The 5pπ level of BHe⁶⁺ at R = 1.5 bohr

An electron in ℝ³ has H = −½Δ − 5/r_A − 2/r_B in atomic units, with A and B fixed 1.5 apart. In ξ = (r_A+r_B)/1.5 and η = (r_B−r_A)/1.5, 5pπ has axial angular momentum m = 1, 3 nodes in ξ and no node in η. We enclose the 5pπ eigenvalue E.

Bounds are rounded outwards (lower ones down, upper ones up). Gaps and percentages come from the printed numbers, unless stated otherwise.

At R = 0 the level is the 5p state of charge 7, at −49/50. At large R, 5pπ becomes A's n = 5 parabolic state with n₁ = 3, n₂ = 0, at −1/2.

With E = −(8/9)p², 2r_Ar_B(H−E) splits into
X = −∂(ξ²−1)∂ + 1/(ξ²−1) + p²(ξ²−1) − 10.5ξ on ξ > 1 and Y = −∂(1−η²)∂ + 1/(1−η²) + p²(1−η²) − 4.5η on |η| < 1.
Let α be X's fourth eigenvalue, and β Y's lowest. Both grow with p, and they cancel at the p of 5pπ. So any p and λ with α ≥ λ ≥ −β prove E ≥ −(8/9)p², and the reverse inequalities prove the reverse.

For a lower bound take p = 1.1 and λ = 0, and put ν = 10.5/2p = 105/22 and x = 2.2(ξ−1). Expand in Laguerre functions, f = √x e^(−x/2) Σ cₖLₖ⁽¹⁾(x), whose squared norms go as the binomials C(k+1,1). X is the diagonal 4.4(k+1) − ν(ν−1) − 10.5, plus D†D with D = x d/dx + x/2 − 83/22, minus 1.1/(x+4.4). D†D is a sum of squares that link neighbouring k. The last term is −1/4 plus more squares, since f²x/(x+4.4) is the minimum of (f−d)² + xd²/4.4 over a second series d with coefficients dₖ. Dropping the squares that reach k ≥ 6 can only lower X. It leaves a diagonal tail ≥ 2.04 and this form, exact in the proof and rounded here:
−24.36c₀² − 39.91c₁² − 46.67c₂² − 44.62c₃² − 33.78c₄² − 14.14c₅² + (3.273c₀ + 2c₁)² + 2(2.273c₁ + 3c₂)² + 3(1.273c₂ + 4c₃)² + 4(0.2727c₃ + 5c₄)² + 5(−0.7273c₄ + 6c₅)² + 0.25(c₀ − d₀)² + 0.5(c₁ − d₁)² + 0.75(c₂ − d₂)² + (c₃ − d₃)² + 1.25(c₄ − d₄)² + 1.5(c₅ − d₅)² + 0.1136(d₀ − d₁)² + 0.3409(d₁ − d₂)² + 0.6818(d₂ − d₃)² + 1.136(d₃ − d₄)² + 1.705(d₄ − d₅)².
Gaussian elimination, here and below on the exact form, gives the pivots 0.364 (d₀), −13.6 (c₀), 0.919 (d₁), −22.2 (c₁), 1.65 (d₂), −15.2 (c₂), 2.54 (d₃), 19.3 (c₃), 3.56 (d₄), 68.2 (c₄), 2.39 (d₅), 159 (c₅). Each negative one counts an eigenvalue under λ, and with 3 negative pivots, α ≥ 0.

On series Σ (2l+1)uₗPₗ⁽¹⁾(η) of associated Legendre functions, Y has the form Σ C(l+1,2)[(2l+1)(l²+l−4.5)uₗ² + 4.5(l+2)(uₗ−uₗ₊₁)² + 1.21(l+2)(l+3)(uₗ−uₗ₊₂)²/(2l+3)]. Dropping the squares that reach l ≥ 5 leaves a tail ≥ 25.5 and this symmetric 4×4 band matrix:
l | diagonal | to l+1 | to l+2 | pivot
1 | 8.904 | −13.5 | −2.904 | 8.90
2 | 100.4 | −54 | −10.37 | 79.9
3 | 506.9 | −135 | – | 463
4 | 1540 | – | – | 1495
With no negative pivot, β ≥ 0 and E ≥ −(8/9)(1.1)² ≥ −1.08.

For an upper bound keep every square, but set the coefficients with k ≥ 6 or l ≥ 5 to zero, which can only raise α and β. At p = 0.975, λ = −1.8 and ν = 70/13, X + 1.8 gives
−28.66c₀² − 49.52c₁² − 62.58c₂² − 67.84c₃² − 65.30c₄² − 54.96c₅² + (3.885c₀ + 2c₁)² + 2(2.885c₁ + 3c₂)² + 3(1.885c₂ + 4c₃)² + 4(0.8846c₃ + 5c₄)² + 5(−0.1154c₄ + 6c₅)² + 6(−1.115c₅)² + 0.25(c₀ − d₀)² + 0.5(c₁ − d₁)² + 0.75(c₂ − d₂)² + (c₃ − d₃)² + 1.25(c₄ − d₄)² + 1.5(c₅ − d₅)² + 0.1282(d₀ − d₁)² + 0.3846(d₁ − d₂)² + 0.7692(d₂ − d₃)² + 1.282(d₃ − d₄)² + 1.923(d₄ − d₅)² + 2.692d₅²,
with pivots 0.378 (d₀), −13.5 (c₀), 0.970 (d₁), −24.2 (c₁), 1.75 (d₂), −21.3 (c₂), 2.72 (d₃), 7.60 (c₃), 3.79 (d₄), −5.21 (c₄), 5.14 (d₅), 136 (c₅), so α < −1.8. Y − 1.8 gives Σ C(l+1,2)[(2l+1)(l²+l−6.3)uₗ² + 4.5(l+2)(uₗ−uₗ₊₁)² + 0.950625(l+2)(l+3)(uₗ−uₗ₊₂)²/(2l+3)], which is about −1.4 at (u₁, u₂, u₃, u₄) = (24, 5, 1, 0). So β < 1.8 and E < −0.84.

Keeping N Laguerre and L Legendre terms, and tuning p, gives these bounds on E. The spreads are the distances between the two bounds on α, and on β, at the true p.
N | L | α spread | β spread | lower | upper | gap/(−E) | time
0 | 0 | – | – | −1.84 | none | – | 5 ms
5 | 2 | 7 | 2 | −1.15 | −0.84 | 36% | 10 ms
6 | 4 | 5 | 0.007 | −0.967 | −0.850 | 14% | 9 ms
8 | 4 | 4×10⁻⁶ | 0.007 | −0.85067 | −0.85039 | 0.033% | 8 ms
8 | 6 | 4×10⁻⁶ | 2×10⁻⁶ | −0.85040029 | −0.85040006 | 2.7×10⁻⁵% | 9 ms
10 | 8 | 2×10⁻⁷ | 1×10⁻¹⁰ | −0.8504001947 | −0.8504001881 | 7.8×10⁻⁷% | 10 ms
The first row, with no squares, solves 16p + 5.25/p − 27.5625/p² = 13.25. With long cuts but one whole group of squares omitted, the bound is −1.50 without D†D (76% too low), −1.01 without 4.5(1−η) (19% too low), −0.880 without p²(1−η²) (3.5% too low) and −0.8544 without the differences of the dₖ (0.47% too low).

Uncertified, the eigenfunctions of X and Y for 5pπ have ⟨ξ⟩ = 3.628, ⟨ξ²⟩ = 22.52, ⟨η⟩ = 0.389 and ⟨η²⟩ = 0.290. So ⟨1/r_A⟩ = (4/3)(3.628 + 0.389)/(22.52 − 0.290) = 0.241, ⟨1/r_B⟩ = (4/3)(3.628 − 0.389)/(22.52 − 0.290) = 0.194. Their unrounded values give ⟨−½Δ⟩ = 0.742 and, by the virial theorem, dE/dR = 0.072.

Changing the number of ξ nodes from 3, cuts that reach a gap of 0.01% before rounding give:
level | ξ, η nodes | p | N | L | E
2pπ | 0, 0 | 2.2 | 2 | 6 | [−4.3734, −4.3730]
3pπ | 1, 0 | 1.6 | 3 | 6 | [−2.1579, −2.1577]
4pπ | 2, 0 | 1.2 | 5 | 5 | [−1.2839, −1.2837]
5pπ | 3, 0 | 0.98 | 8 | 5 | [−0.85041, −0.85039]
6pπ | 4, 0 | 0.82 | 13 | 5 | [−0.60442, −0.60441]
Written as −49/(2(n−δ)²), their midpoints have the quantum defects δ ≈ −0.367, −0.370, −0.369, −0.367 and −0.367.